Moments of a positive wave function for a sextic potential in two dimensions

A particle in two dimensions has H = −∇² + V with V = 4r⁶ − 4r⁴ − 4r² (ħ²/2m = 1). E₀ is its lowest energy. Enclose E₀ by the method of Handy and Bessis, with no trial state.

Bounds are rounded outwards (lower ones down, upper ones up). Gaps and percentages come from the rounded numbers as printed.

The ground state has no node, so work among radial states. Here ∇²ψ = ψ″ + ψ′/r, with weight r.

The lowest eigenfunction ψ is positive, so μₙ = (r²ⁿ e^(r²/2 − r⁴/2), ψ) are moments of a positive measure; set μ₀ = 1. Moving H onto the test function gives Eμₙ = (H(r²ⁿ e^(r²/2 − r⁴/2)), ψ), which fixes each next moment.

Eμ₀ = 3μ₁ − 2μ₀ gives μ₁ = (E + 2)/3. Now μ₁ ≥ 0, that is E ≥ −2.

Eμ₁ = −4μ₀ − 6μ₁ + 11μ₂ gives μ₂ = (E² + 8E + 24)/33. By Cauchy–Schwarz, μ₀μ₂ − μ₁² ≥ 0, that is −2E² − 5E + 7 ≥ 0. Its real zeros are near −3.50 and 1.0000. It is negative for E ≥ 1.01, so E₀ < 1.01.

Eμ₂ = −16μ₁ − 10μ₂ + 19μ₃ gives μ₃ = (E³ + 18E² + 280E + 592)/627. By Cauchy–Schwarz, μ₁μ₃ − μ₂² ≥ 0, that is −2E⁴ − 21E³ + 337E² + 1344E + 520 ≥ 0. Its real zeros are near −17.9, −3.07, −0.4358 and 10.9. It is negative on [−2, −0.44], so E₀ > −0.44.

So −0.44 ≤ E₀ ≤ 1.01, a gap of 35% of the zero-point energy (4.14). Numerically (uncertified) E₀ ≈ 0.144. On the same scale the lower bounds −2.00 and −0.44 miss it by 52% and 14%, and the upper by 21%.